A Delsarte–Yudin test of an eigenspace embedding of the Games graph as a ground state of 1/r⁴ on S¹¹¹

N = 729 classical particles lie on the unit sphere in ℝ¹¹², and r is the chord between two. The energy E sums 1/r⁴ over all 265356 pairs, and E₀ is its minimum. The candidate is the vertices of the Games graph, which is distance-regular with intersection array {112, 110; 1, 20}, projected on the eigenspace −23 of its adjacency matrix and normalized.

Bounds are rounded outwards (lower ones down, upper ones up). Unlike other decimals, differences from a bound (also as percentages) use its printed value.

A vertex has 112, 616 others at graph distances 1, 2. The eigenvalue equation for the inner products t_i at distance i reads 112t₁ = −23, 1 + t₁ + 110t₂ = −23t₁, so they are −23/112, 1/28. Their squares sum to 729/112 over all vertices, which confirms the dimension 729/(729/112) = 112.

With t = x·y = 1 − r²/2, a pair has f(t) = 1/(2 − 2t)². The zonal polynomials of S¹¹¹ are P₁ = t, P₂ = (112t² − 1)/111, P₃ = (38t³ − t)/37, P₄ = (4408t⁴ − 228t² + 1)/4181, … Decimals are calculated from unrounded values, and then rounded.
t | partners n | f | P₂ | P₃ | P₄
−23/112 | 112 | 3136/18225 | 139/4144 | −0.0033441 | −0.00018554
1/28 | 616 | 196/729 | −2/259 | −373/406112 | 0.00017134
So E/N = ½ Σ n f = 1684816/18225. The candidate's structure factors S_k = 1 + Σ n P_k are S₁ = 0, S₂ = 0, S₃ = 13851/232064, S₄ = 1.0848, so it's a 2-design. Any configuration's S_k are sums of squares, and for h = Σ c_k P_k,
2E/N = 729c₀ − h(1) + Σ n (f − h) + Σ_(k≥1) c_k S_k.
A bound needs h ≤ f and c₁, c₂, … ≥ 0.

Interpolating f at its own −23/112, −23/112, 1/28, 1/28 gives Newton coefficients 3136/18225, 0.2855109, 0.4811388, 0.690866, and h = 0.2565619 + 0.5203032 P₁ + 0.7336045 P₂ + 0.6726853 P₃. It proves E₀/N ≥ 92.4252, and misses the candidate by (c₃S₃)/2 ≈ 0.0201.

In an ideal 3-design, the 728 partners would have Σt = −1, Σt² = 617/112, Σt³ = −1. Gauss quadrature puts them at the roots of 68992t² + 12432t − 505, that is at −0.2143, 0.0341, with weights 104.07, 623.93. Let h touch f nearby. The divided differences of f at −3/14, −3/14, 1/29, 1/29 are
order 0: 49/289, 49/289, 841/3136, 841/3136
order 1: 1372/4913, 25665/64736, 24389/43904
order 2: 37033/78608, 579449/906304
order 3: 0.6763079
Newton's products expand as
t + 3/14 = 3/14 + P₁
(t + 3/14)² = 43/784 + (3/7) P₁ + (111/112) P₂
(t + 3/14)²(t − 1/29) = 11/5684 + (6205/107996) P₁ + (555/1421) P₂ + (37/38) P₃
So h = 0.2565392 + 0.5200211 P₁ + 0.7310491 P₂ + 0.6585104 P₃. The slack f − h = (841/1100512)(t + 3/14)²(t − 1/29)²(1123 − 885t)/(1 − t)² is nonnegative on [−1, 1). Hence E₀/N ≥ (729c₀ − h(1))/2 ≈ (729 × 0.2565392 − 2.16612)/2, and
92.4254 ≤ E₀/N ≤ 92.4454.

These bounds differ by 0.0200, which is 1.8% of the 1.11 saved over random positions. Of the slack, 0.9% comes from t = −23/112, 0.1% from t = 1/28 and 99.0% from S₃.

Lower degrees give 90.7 (degree 1, contacts at −0.001) and 91.61 (degree 2, contacts at −1, 0.006).